Stability against breakup of charges (+5, −2, −1, −2) of masses (5, 5, 1, 1)

Four point charges move in continuous three-dimensional space, with H = Σ pᵢ²/2mᵢ + Σᵢ<ⱼ qᵢqⱼ/rᵢⱼ and ħ = 1. Particles 1 to 4 have charges +5, −2, −1, −2 and masses 5, 5, 1, 1. E is the bottom of the spectrum, at zero total momentum. Labels such as 12 name groups of particles. Is there a bound state, and by how much?

All bounds are rounded outwards (lower ones down, upper ones up). Percentages come from the printed numbers and, except the first trial function's, are rounded down.

By the HVZ theorem the continuum starts at the lowest breakup into two fragments. A trial energy proves binding only against lower bounds on those. A fragment with no attraction counts as 0, and a pair with attraction −g/r and ν = 1/mᵢ + 1/mⱼ has −g²/(2ν). Triples are bounded below by a verified local energy (Barta) or by their pairs. Upper bounds come from Gaussians or from their own breakups. Rounded outwards:
12: g = 10, ν = 0.4, energy −125
13: g = 5, ν = 1.2, energy [−10.417, −10.416]
14: g = 10, ν = 1.2, energy [−41.667, −41.666]
123: [−129.343, −129.110], at least 3.2% below its pair 12
124: [−142.284, −142.024], at least 13% below its pair 12
134: [−46.188, −46.107], at least 10% below its pair 14

The breakups are:
fragments | their charges | energy
124 + 3 | +1, −1 | [−142.284, −142.024]
123 + 4 | +2, −2 | [−129.343, −129.110]
12 + 34 | +3, −3 | −125
134 + 2 | +2, −2 | [−46.188, −46.107]
14 + 23 | +3, −3 | [−41.667, −41.666]
13 + 24 | +4, −4 | [−10.417, −10.416]
234 + 1 | −5, +5 | 0
The lowest is 124 + 3. If the lowest breakup has oppositely charged fragments, their 1/r tail binds them. Here every breakup is of that type. So the system is bound whatever a trial function gives.

A first trial function is exp(−Σ aᵢⱼrᵢⱼ²), with a₁₂ = 180, a₁₃ = 0.23, a₁₄ = 7.6 and the rest zero. Its kinetic energy is (3/2)Σaν ≈ (3/2)(180 × 0.4 + 0.23 × 1.2 + 7.6 × 1.2) ≈ 122.1. Each ⟨1/r⟩ is √(8/(πΩ)), where Ω is the pair's resistance in a network of conductances aᵢⱼ: Ω₁₂ = 0.005556, Ω₁₃ = 4.348, Ω₁₄ = 0.1316, Ω₂₃ = 4.353, Ω₂₄ = 0.1371, Ω₃₄ = 4.479. The potential energy is −10 × 21.41 − 5 × 0.7653 − 10 × 4.399 + 2 × 0.7648 + 4 × 4.310 + 2 × 0.7540 ≈ −241.6. The total, about −119.5, is 16% short of −142.284.

Sums of such Gaussians, with every aᵢⱼ locally optimized as a random search adds terms, under a growing cap on their widths, give in ball arithmetic the upper bounds U. Margins are relative, and rounded down.
Gaussians | U | margin below −142.284 | below −142.024 (no proof) | seconds
1 | −120.3 | −15.5% | −15.3% | 0.02
3 | −137.6 | −3.30% | −3.12% | 0.05
8 | −141.9 | −0.270% | −0.0874% | 0.3
20 | −142.446 | 0.113% | 0.297% | 0.7
60 | −142.598 | 0.220% | 0.404% | 1.7
200 | −142.614 | 0.231% | 0.415% | 8.0

U first passes −142.284 with 20 Gaussians. The system is bound, by at least 0.330. A separate splitting of H into triples gives E ≥ −143.17, so the binding energy is at most 1.15.

In the last trial state (⟨1/r⟩ is rounded so as to raise the energy, and ⟨r⟩ is uncertified):
pairs | qᵢqⱼ | ⟨1/r⟩ | ⟨r⟩ | ⟨r⟩ of the pair alone
12 | −10 | 24.826 | 0.0606 | 0.0600
13 | −5 | 1.2468 | 1.29 | 0.360
14 | −10 | 5.6688 | 0.270 | 0.180
23 | +2 | 1.2408 | 1.29 | –
24 | +4 | 5.3078 | 0.274 | –
34 | +2 | 1.1232 | 1.33 | –